Chiral Rabi model with a cross-Kerr term: which of two sectors lies lower

A doublet (σz = ±1, σ₊ = σ₋† = |↑⟩⟨↓|) couples to untruncated oscillators a and b. In units of a's quantum,
H = a†a + b†b + 0.1σz + 0.25a†a b†b + 1.5(aσ₊ + a†σ₋) + 1.5(b†σ₊ + bσ₋).
E₁ is the lowest energy among the states that H connects to |0,0,↓⟩ (no quanta in a, none in b), and E₂ the same for |0,0,↑⟩. Enclose E₂ − E₁.

Bounds are rounded outwards (lower ones down, upper ones up), and pivots are rounded down. Gaps come from the printed numbers.

First sector. aσ₊ annihilates |0,0,↓⟩, and b†σ₊ and a†σ₋ alternately generate |0,0,↓⟩, |0,1,↑⟩, |1,1,↓⟩, |1,2,↑⟩, |2,2,↓⟩, …. In this chain d(n) = ⟨n|H|n⟩ and β(n) = ⟨n−1|H|n⟩², counting sites from 0.
|j,j,↓⟩: d(2j) = j + j − 0.1 + 0.25j² = 0.25j² + 2j − 0.1, β(2j) = 2.25j.
|j,j+1,↑⟩: d(2j+1) = j + (j+1) + 0.1 + 0.25j(j+1) = 0.25j² + 2.25j + 1.1, β(2j+1) = 2.25(j+1).
Thus d = −0.1, 1.1, 2.15, 3.6, 4.9, 6.6, 8.15, 10.1, … and β = 0, 2.25, 2.25, 4.5, 4.5, 6.75, 6.75, 9, ….

Second sector. bσ₋ annihilates |0,0,↑⟩, and a†σ₋ and b†σ₊ alternately generate |0,0,↑⟩, |1,0,↓⟩, |1,1,↑⟩, |2,1,↓⟩, |2,2,↑⟩, ….
|j,j,↑⟩: d(2j) = j + j + 0.1 + 0.25j² = 0.25j² + 2j + 0.1, β(2j) = 2.25j.
|j+1,j,↓⟩: d(2j+1) = (j+1) + j − 0.1 + 0.25j(j+1) = 0.25j² + 2.25j + 0.9, β(2j+1) = 2.25(j+1).
Thus d = 0.1, 0.9, 2.35, 3.4, 5.1, 6.4, 8.35, 9.9, … and β = 0, 2.25, 2.25, 4.5, 4.5, 6.75, 6.75, 9, ….

In the first sector, ψ = (50, −45, 27, −13, 5, −2) has Σψ² = 5452 and Σdψ² = −250 + 2227.5 + 1567.35 + 608.4 + 122.5 + 26.4 = 4302.15, and the links subtract 2(2250√2.25 + 1215√2.25 + 351√4.5 + 65√4.5 + 10√6.75) ≥ 12211.9, so ⟨H⟩ ≤ (4302.15 − 12211.9)/5452 ≤ −1.45. For any weight q > 0, a link can lower the energy by at most qψ(n)² + (β/q)ψ(n−1)², by a completed square. So H ≥ diag R, with R(n) = d(n) − q(n) − β(n+1)/q(n+1) and q(0) = 0. In the second sector, q(2j) = 2j and q(2j+1) = 2(j+1) give
R(2j) = 0.25j² + 2j + 0.1 − 2j − 1.125 = 0.25j² − 1.025,
R(2j+1) = 0.25j² + 2.25j + 0.9 − 2(j+1) − 1.125 = 0.25j² + 0.25j − 2.225.
Beyond site 6, R(n) ≥ R(7) = 0.775 ≥ x = −1.425, so there the pivots of H − x, eliminated inwards by p(n) = d(n) − x − β(n+1)/p(n+1), are at least q(n). From q(7) = 8, rounding down:
p(6): 9.775 − 9/8 → 8.65
p(5): 7.825 − 6.75/8.65 → 7.044
p(4): 6.525 − 6.75/7.044 → 5.566
p(3): 4.825 − 4.5/5.566 → 4.016
p(2): 3.775 − 4.5/4.016 → 2.654
p(1): 2.325 − 2.25/2.654 → 1.477
p(0): 1.525 − 2.25/1.477 → 0.001
All are positive, so E₂ ≥ −1.425 > −1.45 ≥ E₁.

Conversely, for E₂, ψ = (49, −50, 28, −15, 6, −2, 1) has Σψ² = 5951 and Σdψ² = 240.1 + 2250 + 1842.4 + 765 + 183.6 + 25.6 + 8.35 = 5315.05, and the links subtract 2(2450√2.25 + 1400√2.25 + 420√4.5 + 90√4.5 + 12√6.75 + 2√6.75) ≥ 13786.4, so ⟨H⟩ ≤ (5315.05 − 13786.4)/5951 ≤ −1.423. For E₁, q(2j) = 2j and q(2j+1) = 2(j+1) give
R(2j) = 0.25j² + 2j − 0.1 − 2j − 1.125 = 0.25j² − 1.225,
R(2j+1) = 0.25j² + 2.25j + 1.1 − 2(j+1) − 1.125 = 0.25j² + 0.25j − 2.025.
Beyond site 6, R(n) ≥ R(7) = 0.975 ≥ x = −1.453, and from q(7) = 8:
p(6): 9.603 − 9/8 → 8.478
p(5): 8.053 − 6.75/8.478 → 7.256
p(4): 6.353 − 6.75/7.256 → 5.422
p(3): 5.053 − 4.5/5.422 → 4.223
p(2): 3.603 − 4.5/4.223 → 2.537
p(1): 2.553 − 2.25/2.537 → 1.666
p(0): 1.353 − 2.25/1.666 → 0.002
Hence 0.025 ≤ E₂ − E₁ ≤ −1.423 + 1.453 = 0.03.

With more digits, and the two gaps' sum relative to the splitting of about 0.0276:
last site kept | E₁ | E₂ | both gaps/splitting | decided | time
1 | [−1.57, −1.11] | [−1.73, −1.05] | 41 | no | 8 ms
2 | [−1.53, −1.34] | [−1.73, −1.31] | 22 | no | 7 ms
4 | [−1.4528, −1.4478] | [−1.4251, −1.4198] | 0.37 | yes | 6 ms
6 | [−1.451766, −1.451706] | [−1.424154, −1.424088] | 0.0046 | yes | 7 ms
8 | [−1.45174860, −1.45174832] | [−1.42413587, −1.42413556] | 2.1e-5 | yes | 8 ms
So 0.02761245 ≤ E₂ − E₁ ≤ 0.02761304 from the last row, against 0.2 without the coupling. The last row's upper states have ⟨a†a⟩ ≈ 0.175, ⟨b†b⟩ ≈ 0.581 and ⟨σz⟩ ≈ −0.188, against ⟨a†a⟩ ≈ 0.639, ⟨b†b⟩ ≈ 0.183 and ⟨σz⟩ ≈ 0.088 (uncertified).

With the couplings scaled by λ:
λ | E₂ − E₁
0.25 | [0.155, 0.156]
0.5 | [0.0927, 0.0928]
0.75 | [0.0515, 0.0516]
1 | [0.0276, 0.0277]
1.25 | [0.0143, 0.0144]
1.5 | [0.00727, 0.00728]
2 | [0.00196, 0.00197]